A moment bootstrap for the infinite-U Hubbard model on the honeycomb lattice with second-neighbour bonds at n = 1/3

Spin-½ electrons move on an infinite two-dimensional lattice with sites A and B in each cell, and the operators c are projected so that no site is doubly occupied. Each cell's bonds, with the far end's cell offset in brackets, are of two types:
  α (first neighbours): A–B, B–A(1,0), B–A(0,1), with t = 1
  β (second neighbours): A–A(1,0), B–B(1,0), A–A(0,1), B–B(0,1), A–A(1,−1), B–B(1,−1), with t = 0.25
Each site has nine bonds.

  H = −Σ_bonds t T_ij,

with T_ij = Σ_σ (c†_iσ c_jσ + h.c.) and n_i = n_i↑ + n_i↓. There are n = 1/3 electrons per site, or 2/3 per cell, and e is the ground-state energy per site. Which families of operators raise the lower bound on e most?

Bounds on e are rounded outwards (lower ones down, upper ones up), and a tiny safety margin can shift even round values. Gaps and percentages come from the rounded bounds.

For any operators O_a, the matrix ⟨O_a† O_b⟩ is positive semidefinite. The expectation values (moments) of a ground state averaged over the symmetries of H obey this. So the least energy of all symmetric moments that do, and that have the given density, is a lower bound, which a sum of squares certifies. Sites are named by position, so B10 is site B of cell (1,0). The equation of motion
  [c↑(A11), H] = −0.25 [c↑(A01) + c↑(A02) + c↑(A10) + c↑(A12) + c↑(A20) + c↑(A21)] − [c↑(B01) + c↑(B10) + c↑(B11)] + 0.125 n(A11) [c↑(A01) + c↑(A02) + c↑(A10) + c↑(A12) + c↑(A20) + c↑(A21)] − 0.25(S(A11)·σ [c(A01) + c(A02) + c(A10) + c(A12) + c(A20) + c(A21)])↑ + 0.5 n(A11) [c↑(B01) + c↑(B10) + c↑(B11)] − (S(A11)·σ [c(B01) + c(B10) + c(B11)])↑
suggests which O to try, with S_i the spin at i and σ the Pauli matrices.

Positive density matrices on single bonds, kept throughout, give e ≥ −1.5001. At that optimum the amplitudes g = ⟨c†_i↑ c_j↑⟩ around a site have Σg² = 9 × 0.1667² ≈ 0.250, above Pauli's limit ⟨n↑⟩(1 − ⟨n↑⟩) = 0.167 × 0.833 ≈ 0.139. Operators are taken from windows: those of radius 0 to 3, counted in bonds, around the sites A00 B00 A01 A10 hold 4, 19, 46 and 85 sites. Taking as O every c_i and c†_i in the largest window gives −1.0085. That optimum has Σg² = 3 × 0.131² + 6 × 0.074² ≈ 0.084. The site is empty, spin up or spin down with probabilities 0.667, 0.1665 and 0.1665, and Cauchy–Schwarz limits Σg² to 0.667 × 0.1665 ≈ 0.111. With windows of radius 0, 1, 2 and 3 this bound is −1.5001, −1.0720, −1.0189 and −1.0085.

Upper bounds come from trial states. Uncorrelated sites, filled at random, have energy 0. A Fermi sea with one fixed spin direction on each site (a net spin of 0.17 per site) gives e ≤ −0.7493. Separate strips holding 13/18 of the bonds, in matrix-product states of bond dimension 120, give e ≤ −0.7665. A gap is the distance from a lower bound to −0.7665, relative to the energy 0.7665 gained over the uncorrelated sites.

Each round now tries every remaining family and keeps the best. One-site operators fill the window of radius 1, and the others that of radius 0, which has 6 bonds. Here a pair i, j is a bond; a triple i, j, k is any three connected sites; ñ_i = n_i − 2/3. Adjoints and all spin components are included. The 5-site ρ is the density matrix of the sites A01 B01 A10 B10 A11. A ground state also has ⟨[H, O]⟩ = 0, which is tried for number-conserving O of low degree whose equation needs no new moments. Each entry is the rise of the rounded lower bound, in percent of the distance 0.2420 from −1.0085 to the upper bound, and 0 stands for anything under 0.05.
family | new moments at first | round 1 | round 2 | round 3
{n_i, S_i, c†_i c_j} | 51 | 0 | 0.7 | 0
c_i c_j | 7 | 0 | 0 | 0
ñ_i c_j | 133 | 8.8 | 2.4 | 1.4
S_i c_j | 137 | 20.4 | kept | kept
S_i S_j | 4 | 0 | 0 | 0
ñ_i ñ_j | 3 | 0 | 0 | 0
c†_i c_j c_k | 343 | 7.7 | 3.7 | kept
ñ_i ñ_j c_k | 175 | 0 | 1.9 | 0.4
c_i c_j c_k | 18 | 0 | 0 | 0.2
5-site ρ | 240 | 0 | 1.2 | 0.2
⟨[H, O]⟩ = 0 | 0 | no equations | no equations | no equations
Once S_i c_j is in, the gain from ñ_i ñ_j c_k grows from 0% to 1.9%. Once S_i c_j is in, the gain from 5-site ρ grows from 0% to 1.2%. Most of what ñ_i c_j offered in round 1 is also supplied by S_i c_j.

In the ladder each row adds to those above it. The last columns are some uncertified means at one optimum. Sums and limits use their unrounded values.
added | moments | largest matrix | seconds for this solve alone | lower bound | gap | T_ij on α | T_ij on β | S_i·S_j on α | S_i·S_j on β | Σg² | its Cauchy–Schwarz limit
bonds only | 7 | 2 | <0.1 | −1.5001 | 96% | 0.667 | 0.667 | 0.000 | 0.000 | 0.250 | 0.111
c_i | 52 | 85 | 0.2 | −1.0085 | 32% | 0.524 | 0.296 | −0.010 | −0.027 | 0.084 | 0.111
S_i c_j | 189 | 97 | 0.5 | −0.9592 | 25% | 0.500 | 0.278 | −0.010 | 0.009 | 0.076 | 0.111
c†_i c_j c_k | 521 | 121 | 1 | −0.9503 | 24% | 0.492 | 0.282 | −0.008 | 0.006 | 0.075 | 0.111
ñ_i c_j | 647 | 133 | 2 | −0.9468 | 24% | 0.492 | 0.278 | −0.008 | 0.002 | 0.074 | 0.111
all the others at once | 1073 | 145 | 5 | −0.9464 | 23% | 0.492 | 0.277 | −0.008 | −0.002 | 0.074 | 0.111

From the bound −0.9468 after round 3, leaving out c_i costs 0.3096; c†_i c_j c_k costs 0.0066; S_i c_j costs 0.0055; ñ_i c_j costs 0.0035.

The gap 0.1799 of the best bound splits among the terms of H by the difference of their uncertified means:
term | coefficient per site | mean in the bound | in the best trial state | part of the gap
T_ij on α bonds | −1.5 | 0.4924 | 0.4098 | 0.124
T_ij on β bonds | −0.75 | 0.2770 | 0.2024 | 0.056

Result: −0.9464 ≤ e ≤ −0.7665, a gap of 23%. The best mean-field energy found, −0.7493, is too high by 0.0172 to 0.1971.